Bose–Hubbard model on the breathing pyrochlore lattice at filling 1

Each site of the infinite breathing pyrochlore lattice (up and down tetrahedra share corners) holds any number of bosons, n = b†b. A site has 3 up bonds and 3 down bonds.
H = −Σ_up K_ij − ½ Σ_down K_ij + Σ u_i, with K_ij = b_i†b_j + h.c. and u = 20n(n − 1).
Bound e, the lowest energy per site at mean density ⟨n⟩ = 1.

Bounds and percentage ranges are rounded outwards (lower ends down, upper ends up). Gaps and other percentages come from the printed numbers.

Anderson's bound writes H as a sum of overlapping cluster Hamiltonians h, each at least its lowest level. A chemical potential handles the density: replacing u by v = u − 3n shifts e by −3. Each h conserves N = Σ n, so small N can be diagonalized (levels at or near the minimum are rounded down, to certified floors). For the tail of large N, h is bounded by a sum of one-site floors, since ±K_ij ≤ n_i + n_j.
An up bond has h = −K₁₂ + (2/9)(v₁ + v₂). On |1, 1⟩, |2, 0⟩ (symmetrized) it is [−4/3, −2; −2, 68/9]. For N = 0…2 the lowest levels are 0, −1.667, −1.7627. For whole n the floor is (40/9)n² − (55/9)n ≥ 8n − 94/9 on each end, so h ≥ 8N − 188/9, which is at least 3.1111 from N = 3 on.
A down bond has 1/2 times the h of an up bond.
So e ≥ 3 + 3/2 × (−1.7627) + 3/2 × (−0.8814) ≥ −0.967.

For the star of bonds around a site, let h be 0.82u − 15.32n at the centre, plus the mean of 0.14u − 1.83n − 1.5K over its 3 up neighbours, plus the mean of 0.04u − 0.06n − 0.75K over its 3 down neighbours. For N = 0…10 the lowest levels are 0, −15.383, −16.127, −16.788, −17.356, −17.422, −17.459, −17.4614, −17.035, −16.55, −15.999, and none is below −15.159 from there to N = 14. For whole n the floor is 16.4n² − 33.97n ≥ n − 18.57 on the centre, (14/15)n² − (613/300)n ≥ n − 353/150 on each of 3 tips and (4/15)n² − (161/300)n ≥ n − 2.21 on each of 3 tips, so h ≥ N − 32.26, which is at least −17.26 from N = 15 on. The stars add up to H with u replaced by u − 17.21n, so e ≥ 17.21 − 17.4614 ≥ −0.252.

Trial states bound e from above. The best Gutzwiller product of one-site states that was found has n = 1. On-site energy 0 and hopping 0 give e ≤ 0.000. Products of clusters of 2 sites, holding 1/3 of the up bonds, give −0.049. Those of 3 sites, holding 1/2 of the up bonds and 1/6 of the down bonds, give −0.086. Those of 4 sites, holding all the up bonds, give −0.174. A pair gas starts from n = 1 everywhere, with energy 0. Exciting a bond to (|2, 0⟩ + |0, 2⟩)/√2 costs Δ = 40, with matrix element τ = 2 and 1 on up and down bonds. Let ψ be the square root of a distribution that excites disjoint bonds with weight y² each, y = 0.049 and 0.025. As ψ ≥ 0 and no off-diagonal element of H is positive, other hops can be dropped, and a bond that is excited with probability w adds at most w(Δ − 2τ/y). The monomer–dimer recursion gives w ≥ 0.002363 and 0.0006142. With 3/2 and 3/2 bonds per site that adds at most −0.184, so e ≤ −0.184.

In the table, a cluster's bonds first have equal weights within a class, each with its share of its ends. Then each u, n and bond gets its own weight. The chemical potential is optimized for every entry. Sectors up to the listed N are certified one by one, on symmetric states, which hold the lowest level by Perron–Frobenius. A star's rim is the bonds among its tips. A 4-clique is four mutually bonded sites. Gaps from the reweighted bounds to −0.184 are relative to T = 0.363, the size of the retained hopping energy in the pair gas.
clusters | sites | N ≤ | states in the largest sector | e ≥ (equal) | e ≥ (reweighted) | gap | seconds
bonds | 2, 2 | 24 | 13 | −0.966 | −0.966 | 215% | 0.1
triangles | 3, 3 | 6 | 7 | −0.583 | −0.583 | 110% | 0.05
4-cliques | 4, 4 | 8 | 15 | −0.423 | −0.423 | 66% | 0.1
stars | 7 | 15 | 3517 | −0.330 | −0.252 | 19% | 2
stars with their rims | 7 | 15 | 3517 | −0.350 | −0.250 | 18% | 3

Once averaged over the lattice's symmetries, a state has the same ⟨n⟩, ⟨u⟩ and ⟨K⟩ throughout each class, and reweighting exploits that. The optimum of the equally weighted stars with their rims has these uncertified averages:
part | averages | its best share of the class's u or K
α: 1 site of degree 6 | ⟨n⟩ = 1.00, ⟨u⟩ = 0.411 | 0.78
β: 3 sites of degree 3 | ⟨n⟩ = 1.00, ⟨u⟩ = 0.442 | 0.19
γ: 3 sites of degree 3 | ⟨n⟩ = 1.00, ⟨u⟩ = 0.356 | 0.03
3 up bonds α–β | ⟨K⟩ = 0.33 | 0.93
3 down bonds α–γ | ⟨K⟩ = 0.21 | 1.00
3 up bonds β–β | ⟨K⟩ = 0.40 | 0.07
3 down bonds γ–γ | ⟨K⟩ = 0.38 | <0.01
After reweighting, ⟨u⟩ = 0.331 on sites, ⟨K⟩ = 0.29 on up bonds and ⟨K⟩ = 0.20 to 0.32 on down bonds. Leaving the weights of n, of u or of the bonds unoptimized gives −0.312, −0.335 or −0.349. With all weights free, also making equivalent sites agree on every P(n) up to n = 4 adds nothing visible. At the reweighted optimum (−0.250) the 7-site cluster has N = 7. Thus −0.250 ≤ e ≤ −0.184, and the Gutzwiller bound is too high by 50% to 69% of T.

With the hopping scaled by s, using reweighted stars with their rims:
s | e ≥ | Gutzwiller e ≤ | its largest |⟨b⟩|
1/4 | −0.013 | 0.000 | 0
1/2 | −0.054 | 0.000 | 0
3/4 | −0.130 | 0.000 | 0
5/4 | −0.425 | 0.000 | 0
3/2 | −0.667 | 0.000 | 0
2 | −1.401 | −0.424 | 0.59
As e is concave in s, the true hopping energy at s = 1 is at least (−0.425 + 0.184)/0.25 = −0.964 and at most (−0.184 + 0.054)/0.5 = −0.26.